21 particles with the screened vortex repulsion K₀(2r) in a periodic 2D cell

21 identical classical particles lie in a periodic cell of area 21, which is a √3 : 2 rectangle. They and their images interact by v(r) = K₀(2r). Enclose e₀, the least value of the energy per particle e.

Bounds, including those on the frustration, are rounded outwards (lower ones down, upper ones up). Gaps come from the printed bounds.

The edges are 4.265, 4.924, and the wave exp(2πik·x) with indices (n₁ n₂) has k² = q/72.746, where q = 4n₁² + 3n₂². Take Ewald's split v = s + w with s = ∫ exp(−τr²) exp(−1/τ) dτ/(2τ) over τ > π, and let a hat denote the Fourier transform. Then e = b + ½ Σ s(r) + ½ Σ m ŵ(k). The first sum is over a particle's partners and images, averaged over particles, and the second over k ≠ 0, with m = |Σ exp(2πik·x)|²/441. The constant is b = [ŵ(0) − w(0)]/2 = 0.355735. Both sums are nonnegative, so e₀ ≥ 0.3557.

A Bravais lattice fits if its reciprocal basis has integer indices with determinant ±21. The best found are:
basis | q | first three r (partners) | ½ Σ s | ½ Σ m ŵ | e, at most
(4 −1) (1 5) | 67, 79 | 0.96 (2), 1.042 (2), 1.407 (2) | 0.00896 | 0.00969 | 0.37439
(3 −3) (4 3) | 63, 91 | 0.931 (2), 1.118 (2), 1.241 (2) | 0.00935 | 0.01013 | 0.37522
(3 3) (3 −4) | 63, 84 | 0.931 (2), 1.075 (2), 1.422 (4) | 0.00970 | 0.01052 | 0.37596
(1 4) (5 −1) | 52, 103 | 0.845 (2), 1.19 (2), 1.382 (2) | 0.01466 | 0.01608 | 0.3865
The best of 304 numerical descents is lower by 0.00190. A particle's nearest partners average 0.29 at 0.93–0.94, 0.19 at 0.96, 0.57 at 0.98–0.99, 1.33 at 1.01–1.03, 0.19 at 1.05 and 0.76 at 1.07, and its verified energy gives e₀ ≤ 0.37249.

Following Delsarte and Yudin, move a function g(x) = Σ g_k cos(2πk·x)/21 from the first sum to the second. Both stay nonnegative if g lies below s summed over images and g_k ≥ −ŵ(k), and the bound rises by [g₀ − g(0)]/2. Linear programs find g, and Taylor bounds on boxes prove the inequality. Gaps are relative to the 0.0168 between b and the upper bound. Unused waves have g_k = 0, so their ½ Σ m ŵ is dropped, which is listed for the best trial on the same scale. The relaxed (dual) optimum can give an unused wave an impossible m ≤ −0.002, and the first with k² < 5.5 is named.
q up to | waves | lower bound | gap | dropped | violated | seconds
19 | 20 | 0.3573 | 90% | 50% | m(0 3) = −0.030 | 0.2
48 | 46 | 0.3620 | 62% | 49% | m(1 4) = −0.26 | 0.2
79 | 74 | 0.36503 | 44% | 11% | m(1 6) = −0.14 | 0.3
163 | 150 | 0.37031 | 13% | under 0.1% | m(6 3) = −0.15 | 0.4
244 | 216 | 0.37045 | 12% | under 0.1% | m(1 9) = −0.038 | 1.2
364 | 332 | 0.37046 | 12% | under 0.1% | m(1 11) = −0.043 | 0.4
So 0.37046 ≤ e₀ ≤ 0.37249.

Some waves of the best certificate, with m averaged over those related by symmetry (uncertified; 0 means zero within the solvers' tolerance):
indices | number | q | k | ŵ | ŵ + g_k | m, relaxed | m, trial
(0 1) | 2 | 3 | 0.203 | 0.713 | 0.726 | 0 | 2×10⁻⁶
(1 0) | 2 | 4 | 0.234 | 0.623 | 0.634 | 0 | 5×10⁻⁵
(1 1) | 4 | 7 | 0.310 | 0.433 | 0.440 | 0 | 6×10⁻⁷
(2 1) | 4 | 19 | 0.511 | 0.141 | 0.137 | 0 | 0.00099
(1 4) | 4 | 52 | 0.845 | 0.0150 | 0.00822 | 0 | 0.00046
(3 3) | 4 | 63 | 0.931 | 0.00788 | 0.00203 | 0 | 0.0015
(2 4) | 4 | 64 | 0.938 | 0.00744 | 0.00177 | 0 | 0.059
(4 0) | 2 | 64 | 0.938 | 0.00744 | 0.00074 | 0 | 0.0002
(4 1) | 4 | 67 | 0.960 | 0.00627 | 0.00042 | 0 | 0.0097
(0 5) | 2 | 75 | 1.015 | 0.00401 | 0 | 0.38 | 0.38
(4 2) | 4 | 76 | 1.022 | 0.00379 | 0 | 0.31 | 0.44
(1 5) | 4 | 79 | 1.042 | 0.00322 | 0 | 0.12 | 0.088
(3 4) | 4 | 84 | 1.075 | 0.00245 | 0 | 0.15 | 0.15
(2 5) | 4 | 91 | 1.118 | 0.00168 | 0 | 0.11 | 0.017
(4 3) | 4 | 91 | 1.118 | 0.00168 | 0 | 0.44 | 0.21
(5 0) | 2 | 100 | 1.172 | 0.00104 | 0 | 0.22 | 0.048
(5 1) | 4 | 103 | 1.190 | 0.000893 | 4.3×10⁻⁵ | 0 | 0.0017
(0 6) | 2 | 108 | 1.218 | 0.000688 | 0 | 0.21 | 0.037
(3 5) | 4 | 111 | 1.235 | 0.000589 | 0.00046 | 0 | 0.0017
(1 6) | 4 | 112 | 1.241 | 0.000560 | 0.00020 | 0 | 0.14
(4 4) | 4 | 112 | 1.241 | 0.000560 | 0.00034 | 0 | 0.0084
Over all waves, and from unrounded values, the trial's ½ Σ (ŵ + g_k) m is 55% of the gap, with 13% from (2 1), and its pairs' s − g is the rest.

The infinite triangular crystal has e = 0.36994. This cell provably frustrates it, by between 0.00052 and 0.0026 per particle.